Delsarte–Yudin bounds for 70 axes on ℝP² with the logarithmic repulsion −ln r

N = 70 undirected axes in ℝ³ act as classical particles. Two at an angle θ have the distance r = sin θ. The energy E sums −ln r over all 2415 pairs, and E₀ is its minimum.

Bounds are rounded outwards (lower ones down, upper ones up). Gaps come from the printed bounds, and shares of the gap are rounded so that they add up.

With t = cos²θ, a pair has f(t) = −½ ln(1 − t). The zonal polynomials of ℝP² are P₁ = (3t − 1)/2, P₂ = (35t² − 30t + 3)/8, P₃ = (231t³ − 315t² + 105t − 5)/16, P₄ = (6435t⁴ − 12012t³ + 6930t² − 1260t + 35)/128, P₅ = (46189t⁵ − 109395t⁴ + 90090t³ − 30030t² + 3465t − 63)/256, P₆ = (676039t⁶ − 1939938t⁵ + 2078505t⁴ − 1021020t³ + 225225t² − 18018t + 231)/1024, … By the addition theorem, each structure factor S_k = 1 + (1/35) Σ_pairs P_k(t) is a sum of squares. For h = Σ c_k P_k,
E = 2450 c₀ − 35 h(1) + Σ_pairs (f − h) + 35 Σ_(k≥1) c_k S_k,
so E₀ ≥ 2450 c₀ − 35 h(1) if h ≤ f and c₁, c₂, … ≥ 0.

Where should h touch f? The uniform moments are ⟨t^j⟩ = 1/3, 1/5, 1/7, 1/9, 1/11, 1/13, 1/15, 1/17, 1/19, … If S₁ to S_m vanished, a particle's 69 partners would have Σ t^j = 70⟨t^j⟩ − 1 = 67/3, 13, 9, 61/9, 59/11, 57/13, 11/3, 53/17, 51/19, … up to j = m. Rule m, the Gauss or Radau quadrature for these sums, puts w partners at each root t of a polynomial. As f's derivatives are nonnegative, its Hermite interpolant there is an h ≤ f. Each has c_k ≥ 0, and proves E₀ ≥ 35 Σ w f. The last column is the rule's own 1 + Σ w P_(m+1)(t), which no real configuration can make negative. The table skips some m, and its entries are calculated from the unrounded t and w.
m | polynomial | t (w) | f(t) | lower bound | S_(m+1)
1 | 207t − 67 | 0.324 (69) | 0.1955 | 472 | −25
2 | t(67t − 39) | 0 (30.63), 0.582 (38.37) | 0, 0.4362 | 585.8 | −21
3 | 112t² − 93t + 9 | 0.112 (44.91), 0.719 (24.09) | 0.05930, 0.6338 | 627.6 | −18
4 | t(27t² − 29t + 6) | 0 (19.56), 0.280 (32.92), 0.794 (16.52) | 0, 0.1641, 0.7907 | 646.2 | −15
5 | 363t³ − 477t² + 153t − 7 | 0.055 (32.1), 0.420 (24.79), 0.839 (12.11) | 0.02812, 0.2725, 0.9137 | 655.28 | −13
7 | 3861t⁴ − 6864t³ + 3762t² − 648t + 17 | 0.032 (24.67), 0.261 (21.37), 0.601 (15.29), 0.884 (7.67) | 0.01614, 0.1512, 0.4598, 1.076 | 661.99 | −8.9
8 | t(41327t⁴ − 82368t³ + 54054t² − 12936t + 819) | 0 (11.11), 0.097 (21.05), 0.349 (17.66), 0.653 (12.54), 0.894 (6.63) | 0, 0.05117, 0.2147, 0.5294, 1.120 | 662.983 | −6.2
9 | 230945t⁵ − 503217t⁴ + 378378t³ − 114114t² + 11781t − 189 | 0.019 (19.41), 0.166 (17.83), 0.412 (14.84), 0.683 (10.79), 0.898 (6.13) | 0.009842, 0.09075, 0.2659, 0.5742, 1.142 | 663.328 | −2.2
10 | t(264537t⁵ − 600457t⁴ + 481338t³ − 162162t² + 21021t − 693) | 0 (7.64), 0.049 (15.77), 0.200 (15.58), 0.433 (13.65), 0.690 (10.32), 0.899 (6.04) | 0, 0.02506, 0.1114, 0.2834, 0.5849, 1.146 | 663.375 | 6.9
At m = 11, the rule has a root outside (0, 1). Rule 10 has S₁₂ = 7.8, S₁₃ = −8.6, S₁₄ = 3.6, S₁₅ = −1.4, S₁₆ = 1.3.

For an explicit h of degree 5, round the nodes to 0.05, 0.05, 0.4, 0.4, 0.85, 0.85 (doubled where h is tangent). Calculated unrounded and shown to 5 decimals, f's divided differences are
order 0: 0.02565, 0.02565, 0.25541, 0.25541, 0.94856, 0.94856
order 1: 0.52632, 0.65647, 0.83333, 1.54033, 3.33333
order 2: 0.37188, 0.50531, 1.5711, 3.98446
order 3: 0.38122, 1.33223, 5.36302
order 4: 1.18877, 5.03849
order 5: 4.81215
h = 0.02565 + 0.52632(t − 0.05) + 0.37188(t − 0.05)² + 0.38122(t − 0.05)²(t − 0.4) + 1.18877(t − 0.05)²(t − 0.4)² + 4.81215(t − 0.05)²(t − 0.4)²(t − 0.85)
= −0.00128 + 0.55948t − 0.60898t² + 4.15958t³ − 7.2325t⁴ + 4.81215t⁵
= 0.2915 + 0.7661 P₁ + 0.34487 P₂ + 0.17647 P₃ + 0.08284 P₄ + 0.02667 P₅.
Here f − h = (t − 0.05)²(t − 0.4)²(t − 0.85)² f⁽⁶⁾(ξ)/720 ≥ 0, h(1) = 1.68845 and E₀ ≥ 655.0.

Rule 10 violates S₁₃ ≥ 0. Linear programs go further, with h ≤ f proved in interval arithmetic.
degree | k > 10 held at S_k ≈ 0 | nearest shells t (w) with w ≥ 0.01, uncertified | lower bound | next S_k ≤ −0.002 (k ≤ 30) | seconds
13 | 13 | 0.441 (12.87), 0.691 (10.18), 0.899 (6.02) | 663.381 | S₁₄ = −6.9 | 0.05
14 | 13, 14 | 0.468 (9.57), 0.694 (9.88), 0.899 (5.99) | 663.389 | S₁₅ = −5.6 | 0.06
15 | 13, 14, 15 | 0.536 (4.51), 0.699 (9.23), 0.899 (5.97) | 663.397 | S₁₆ = −4.4 | 0.05
16 | 13, 14, 15, 16 | 0.6 (4.05), 0.707 (7.91), 0.9 (5.94) | 663.403 | S₁₇ = −3.0 | 0.06
30 | 13, 14, 15, 16, 17, 18, 21, 24, 25, 26, 27, 28 | 0.642 (5.54), 0.719 (5.67), 0.9 (5.91) | 663.408 | – | 0.1

The best of 1000 numerical descents has, numerically, the point group Ci, 70 inequivalent sites and the Delaunay coordinations 5 (×7), 6 (×62), 7 (×1), with t from 1×10⁻⁶ to 0.921. Its verified energy gives 663.408 ≤ E₀ ≤ 663.572. Random positions average 741.05, so the correlation energy (the amount that the upper bound saves) is 77.48. Relative to the correlation energy, the gap is 247% at degree 1, 100% at 2, 46% at 3, 22% at 4, 11% at 5, 2.0% at 7, 0.76% at 8, 0.31% at 9, 0.25% at 10, 0.25% at 13, 0.24% at 14, 0.23% at 15, 0.22% at 16 and 0.21% at 30.

Of the remaining gap of 0.164, Σ (f − h) supplies 29.4% (all shares are uncertified, and from unrounded values). Here the trial's pairs are assigned to the relaxed optimum's nearest shell in t, for the first 7 of 12:
r | partners, relaxed | partners, trial | share of gap
0.317 | 5.91 | 5.91 | 27.2%
0.530 | 5.67 | 5.57 | 2.1%
0.599 | 5.54 | 5.4 | 0.1%
0.704 | 0.32 | 2.03 | under 0.1%
0.755 | 10.6 | 8.2 | under 0.1%
0.819 | 4.44 | 5.29 | under 0.1%
0.885 | 2.90 | 4.66 | under 0.1%
The S_k supply 70.6%, with 19.2% from those that the next table leaves out. Forbidding P_k at degree 30 adds the last column to the relative gap. A 0 means zero within the solvers' tolerance.
k | c_k | relaxed S_k | trial S_k | share of gap | loss
1 | 0.800 | 0 | 1.3×10⁻⁶ | under 0.1% | 722%
2 | 0.392 | 0 | 5.5×10⁻⁵ | 0.5% | 204%
8 | 0.0122 | 0 | 0.029 | 7.7% | 1.5%
9 | 0.00457 | 0 | 0.14 | 13.7% | 0.46%
10 | 0.00109 | 0 | 1.2 | 27.5% | 0.0015%
11 | 0 | 9.2 | 6.6 | 0% | 0
12 | 0 | 0.052 | 0.80 | 0% | 0
13 | 0.000265 | 0 | 0.36 | 2.0% | 0.019%

No slack term can exceed the gap, so a ground state has every r ≥ 0.14 (by interval bounds on the last f − h; the trial's least is 0.281) and S₁ ≤ 0.164/(35c₁) ≤ 0.0059.